Bounds from concavity in the mass-imbalanced Hubbard model on a chain with four-rings, hexagons and six sites per cell at n = 2/3

Spin-½ electrons move on an infinite one-dimensional lattice with sites A, B, C, D, E and F in each cell. Each cell's bonds, with the far end's cell offset in brackets, are of four types:
  α: A–F, D–E(1)
  β: B–D, C–F
  γ: B–F, C–D
  δ: B–F(1), C–D(1)
Coordination numbers are 1 for A and E, 3 for B and C, and 4 for D and F.

  H = Σ_bonds [−t↑ T↑_ij − t↓ T↓_ij] + Σ_sites U d_i,

with T↑_ij = c†_i↑ c_j↑ + h.c., T↓_ij = c†_i↓ c_j↓ + h.c., n_i = n_i↑ + n_i↓ and d_i = n_i↑ n_i↓. Here t↑ = 1, t↓ = 0.2 and U = 6. There are n = 2/3 electrons per site, or 4 per cell, with any magnetization, and e is the ground-state energy per site. What do energy bounds at other values of U prove about w = ⟨∂H/∂U⟩ per site, in any ground state at U = 6?

Bounds on e and w are rounded outwards (lower ones down, upper ones up). Gaps come from the printed numbers.

Here w = (1/3)⟨d_i on A and E⟩ + (1/3)⟨d_i on B and C⟩ + (1/3)⟨d_i on D and F⟩, averaged over equivalent terms. The ground state at U = 6 is a trial state at any other U, so e(U) ≤ e(6) + (U − 6)w. A lower bound at a larger U therefore limits w from below, and one at a smaller U from above.

Lower bounds come from Anderson's argument. In a symmetry-averaged state equivalent terms have equal means, so one cell of H − μ Σ n_i has the same mean as any cluster operator h with the same total coefficient for each type of term. That mean is at least the lowest level of h over all particle numbers, or the sum of these if several clusters share h. The equivalent sites are A ~ E, B ~ C and D ~ F. The coefficients are optimized on the sites B0 D0 F0 F1 (I) and A0 B0 C0 F0 (II), and then on B0 A1 B1 C1 D1 F1 E2, there with T_ij and S_i·S_j allowed on further pairs (T_ij = Σ_σ (c†_iσ c_jσ + h.c.) and S_i the spin at i), in 4 s a point. Sites are named by position, so B1 is site B of cell 1. Upper bounds are from matrix-product states of bond dimension up to 55. The gap between the two is given relative to the energy that the upper bound gains over uncorrelated sites, filled at random so as to minimize just the on-site terms. These have energy 0.

At U = 6, with sites numbered from 1 as listed, the coefficients on four sites, at μ = 0.77, round to
  h on I = −0.28 T↓_12 − 0.28 T↓_13 − 0.4 T↓_14 − 1.46 T↑_12 − 1.46 T↑_13 − 2 T↑_14 + 10.49 d_1 + 1.57 d_2 + 1.57 d_3 + 1.75 d_4 − 1.54 n_1 − 0.01 n_4.
  h on II = −0.4 T↓_14 − 0.12 T↓_34 − 0.12 T↓_24 − 2 T↑_14 − 0.54 T↑_34 − 0.54 T↑_24 + 12 d_1 + 0.75 d_2 + 0.76 d_3 + 7.11 d_4 − 1.54 n_1 − 1.53 n_4.
With 0, 1, 2, … electrons the lowest levels are about 0.00, −3.748, −3.753, −3.753, −3.36, −1.82, −0.22, 2.33, 12.28 on I; 0.00, −3.62, −3.912, −3.912, −3.80, −3.06, −2.27, 3.30, 14.48 on II. The proved minima give e ≥ [−3.7534 − 3.9120 + 0.77 × 4]/6 ≥ −0.765.

At U = 12, the coefficients on four sites, at μ = 0.87, round to
  h on I = −0.38 T↓_12 − 0.38 T↓_13 − 0.4 T↓_14 − 1.62 T↑_12 − 1.62 T↑_13 − 2 T↑_14 + 8.47 d_1 + 3.74 d_2 + 5.95 d_3 + 5.94 d_4 − 1.74 n_1.
  h on II = −0.4 T↓_14 − 0.02 T↓_34 − 0.02 T↓_24 − 2 T↑_14 − 0.38 T↑_34 − 0.38 T↑_24 + 24 d_1 + 7.76 d_2 + 7.77 d_3 + 8.37 d_4 − 1.74 n_1 − 1.74 n_4.
The levels are about 0.00, −4.033, −4.033, −4.033, −3.10, 0.47, 5.45, 11.39, 20.62 on I; 0.00, −3.78, −4.023, −4.023, −4.018, 2.72, 10.48, 18.43, 40.94 on II. The proved minima give e ≥ [−4.0332 − 4.0234 + 0.87 × 4]/6 ≥ −0.763.

The table's other lower bounds, including all those on 7 sites, come from separate certificates that are not shown. Unless stated otherwise, what follows uses the better lower bound in each row.
U | lower bound, 4 sites | lower bound, 7 sites | upper bound | gap
0 | −0.950 | −0.796 | – | –
1.5 | −0.837 | −0.685 | – | –
3 | −0.791 | −0.662 | −0.631 | 4.9%
4.5 | −0.771 | −0.662 | – | –
6 | −0.765 | −0.662 | −0.631 | 4.9%
9 | −0.763 | −0.662 | – | –
12 | −0.763 | −0.662 | −0.631 | 4.9%
18 | −0.763 | −0.662 | – | –
24 | −0.763 | −0.662 | – | –

The chords from U = 6 are:
  to 0: w ≤ (−0.631 + 0.796)/6 ≤ 0.028
  to 1.5: w ≤ (−0.631 + 0.685)/4.5 ≤ 0.012
  to 3: w ≤ (−0.631 + 0.662)/3 ≤ 0.011
  to 4.5: w ≤ (−0.631 + 0.662)/1.5 ≤ 0.021
  to 9: w ≥ (−0.662 + 0.631)/3 ≥ −0.011
  to 12: w ≥ (−0.662 + 0.631)/6 ≥ −0.006
  to 18: w ≥ (−0.662 + 0.631)/12 ≥ −0.003
  to 24: w ≥ (−0.662 + 0.631)/18 ≥ −0.002
So −0.002 ≤ w ≤ 0.011, from U = 24 and 3. The trial state has 0.000 (uncertified). With four sites the range is −0.008 to 0.046. The short chord to 9 is not the best, and over so small a step the gap 0.031 amounts to 0.010 in w. The lower limit adds nothing to the obvious w ≥ 0.

At U = 3 the best chords go to 24 and 1.5: w ≥ (−0.662 + 0.631)/21 ≥ −0.002 and w ≤ (−0.631 + 0.685)/1.5 ≤ 0.036, against 0.000 in the trial state.
At U = 12 the best chords go to 24 and 3: w ≥ (−0.662 + 0.631)/12 ≥ −0.003 and w ≤ (−0.631 + 0.662)/9 ≤ 0.004, against 0.000 in the trial state.
These two ranges overlap, so they do not prove that w changes at all. Concavity also fills in the table: e(7.5) is at least the average of −0.662 and −0.662, so at least −0.662, and at most −0.631 + 1.5 × (0.011) ≤ −0.614.